A donor in a parabolic well and a perpendicular magnetic field

The confinement has ω_z = 2, and B = 0.2 lies along z. In effective atomic units and without spin, H = ½(p + A)² + 2z² − 1/r, with A = (−0.1y, 0.1x, 0). Enclose E, the lowest level with L_z = m = 0 and odd parity under z → −z, in the 3D continuum.

Bounds, including intermediate ones, are rounded outwards (lower ones down, upper ones up). Gaps and percentages come from the printed numbers.

In this sector H = H₀ − 1/r with H₀ = ½p² + 0.005ρ² + 2z², where ρ² = x² + y². Its transverse frequency is 0.1. Its spectrum in the sector starts at E₀ = 0.1 + 1.5·2 = 3.1.

Dropping the harmonic terms leaves the Coulomb level n = 2, so E ≥ −1/8. By the diamagnetic inequality in the half-space z > 0, 0.13(p + A)² − 1/r ≥ −0.125/0.26. The rest of H is at least 2.6546, so E ≥ 2.1738. Giving 0.13p² to the attraction puts its level n = 2 at −0.125/0.26. Then H₀ − 0.13p² starts at 3.1·√0.74 ≥ 2.6667. Together, E ≥ 2.1859. From above, the trial function r e^(−λr) with nℓ = 2p has ⟨H⟩ = 0.5λ² − 0.5λ + 9.015/λ², and λ = 2.2 gives E ≤ 3.1827.

To prove E ≥ ε, show that H − ε has no negative eigenvalue. For a share t of the kinetic energy, write H − ε = [t(p² + λ²)/2 − 1/r] + W. The bracket is diagonal in the Sturmians, which are Coulomb functions with the common exponent λ and ⟨1/r⟩ = 1. Its entries are tλn − 1, with n = radial nodes + ℓ + 1, so only the first few are negative. If W ≥ 0, then W ≥ WP(PWP)⁻¹PW for any projector P (Aronszajn), and with P on a few Sturmians that leaves a finite matrix. For one function φ, with w = ⟨s, Wφ⟩ on each Sturmian s, the determinant changes sign, so that one negative eigenvalue is lifted, if ⟨φ, Wφ⟩ + Σw²/(tλn − 1) < 0. Sturmians left out of a table have w = 0.

Take t = 0.164, λ = 2.5 and ε = 2.31. Then H₀ − 0.082p² starts at 3.1·√0.836 ≥ 2.8344. That is at least ε + tλ²/2 = 2.8225, so W ≥ 0. For the single Sturmian φ with nℓ = 2p,
  Wφ = [4.18/r − 5.435 + 0.005ρ² + 2z²]φ.
The table has each operator's element between s and φ at λ = 1. By scaling, w is their sum with the weights −5.435/2.5 = −2.174, 0.005/2.5³ = 0.00032 and 2/2.5³ = 0.128, plus 4.18 for s = φ.
s (nℓ) | overlap | ρ² | z² | w | tλn − 1 | w²/(tλn − 1)
2p | 2 | 6 | 9 | 0.9859 | −0.18 | −5.400
3p | −1 | −9 | −27/2 | 0.4431 | 0.23 | 0.8536
4p | 0 | 9√10/5 | 27√10/10 | 1.095 | 0.64 | 1.873
4f | 0 | −12√10/5 | 12√10/5 | 0.9690 | 0.64 | 1.467
5p | 0 | −3√5/5 | −9√5/10 | −0.2580 | 1.05 | 0.06339
5f | 0 | 6√5/5 | −6√5/5 | −0.3426 | 1.05 | 0.1118
The last column and ⟨φ, Wφ⟩ = 0.9859 add up to −0.045 < 0. That lifts the bracket's only negative entry, so E ≥ 2.31.

A mixture φ = Σ c·s does better, at t = 0.15, λ = 2.5 and ε = 2.365. Then H₀ − 0.075p² starts at 3.1·√0.85 ≥ 2.8580. That covers ε + tλ²/2 = 2.83375. With ⟨X⟩ for ⟨s, Xφ⟩ at λ = 2.5,
  w = ⟨s, Wφ⟩ = 2.125·n·c − 5.49⟨1⟩ + 0.005⟨ρ²⟩ + 2⟨z²⟩.
s (nℓ) | c | ⟨1⟩ | ⟨ρ²⟩ | ⟨z²⟩ | w | tλn − 1 | w²/(tλn − 1)
2p | 15 | 13.20 | 8.095 | 9.714 | 10.75 | −0.25 | −462.3
3p | −3 | −8.9675 | −13.855 | −14.711 | 0.6153 | 0.125 | 3.029
4p | −1 | 0.2974 | 10.16 | 7.561 | 5.040 | 0.5 | 50.80
4f | −2 | −3.200 | −15.02 | 3.505 | 7.503 | 0.5 | 112.6
5p | 0 | 0.8485 | −2.478 | 1.713 | −1.245 | 0.875 | 1.771
5f | 0 | 1.13137 | 9.16910 | 3.04971 | −0.06596 | 0.875 | 0.0050
6p | 0 | 0 | −0.6526 | −3.032 | −6.067 | 1.25 | 29.45
6f | 0 | 0 | −1.605 | −4.155 | −8.318 | 1.25 | 55.35
6h | 0 | 0 | 4.327 | −4.327 | −8.632 | 1.25 | 59.61
7p | 0 | 0 | 0.3245 | 0.8113 | 1.624 | 1.625 | 1.623
7f | 0 | 0 | −0.11685 | 1.1685 | 2.336 | 1.625 | 3.358
7h | 0 | 0 | −1.249 | 1.249 | 2.492 | 1.625 | 3.822
Here Σ cw = 139.4 and the last column sums to −140.9. Their total is negative, so E ≥ 2.365.

Now P takes all Sturmians with n ≤ N. The upper bound is Rayleigh–Ritz's in the same shells, with its own λ, and both are checked in interval arithmetic.
N | functions | λ | t | lower | upper | gap/binding | seconds, given λ
2 | 1 | 2.5 | 0.164 | 2.31 | 3.19 | 1.4 | 0.03
3 | 2 | 3.5 | 0.098 | 2.32 | 2.97 | 1.1 | 0.03
4 | 4 | 2.7 | 0.132 | 2.398 | 2.65 | 0.41 | 0.02
6 | 9 | 3 | 0.106 | 2.446 | 2.534 | 0.14 | 0.02
8 | 16 | 3 | 0.104 | 2.464 | 2.499 | 0.057 | 0.02
11 | 30 | 3 | 0.102 | 2.4780 | 2.4875 | 0.015 | 0.03
15 | 56 | 4 | 0.0646 | 2.48100 | 2.48244 | 0.0023 | 0.04
21 | 110 | 4 | 0.06457 | 2.481654 | 2.481722 | 1.1e-4 | 0.1
29 | 210 | 4 | 0.06456 | 2.4816859 | 2.48168768 | 2.9e-6 | 0.2
41 | 420 | 5 | 0.04395 | 2.481687133 | 2.481687146 | 2.1e-8 | 1
The binding energy obeys 0.618312854 ≤ E₀ − E ≤ 0.618312867, and relative gaps use its lower end. The earlier lower bounds fall short of the best upper one by 422% (free atom), 50% (diamagnetic inequality), 48% (shared kinetic energy), 28% (one-function projection) and 19% (mixture).

Keeping only the lowest angular momenta, at N = 21 and the same λ, with t searched afresh:
max ℓ | its weight in ψ at N = 41 (uncertified) | lower | upper
1 | 0.7339 | 2.34 | 2.91
3 | 0.1989 | 2.429 | 2.61
5 | 0.0497 | 2.461 | 2.524
7 | 0.0128 | 2.4729 | 2.497
9 | 0.0034 | 2.4784 | 2.4873

The best Ritz function's moments (uncertified), with the first trial's in brackets, are ⟨1/r⟩ ≈ 0.774 (1.10), ⟨ρ²⟩ ≈ 2.34 (0.620) and ⟨z²⟩ ≈ 0.711 (0.930).

Other levels, bounded the same way:
sector | level | lower | upper | level − E ≥ | ≤
m = 0, even in z | 1 | 0.15828 | 0.15829 | −2.32341 | −2.32339
m = −1, even in z | 1 | 0.74760 | 0.74761 | −1.73409 | −1.73407
m = −1, odd in z | 1 | 2.77641 | 2.77642 | 0.29472 | 0.29474

Varying a factor on the confining frequencies:
factor | E₀ | binding at least | at most
0.3 | 1 | 0.45282 | 0.45283
0.7 | 2.2 | 0.56495 | 0.56497
1 | 3.1 | 0.61831 | 0.61832
1.4 | 4.3 | 0.67184 | 0.67185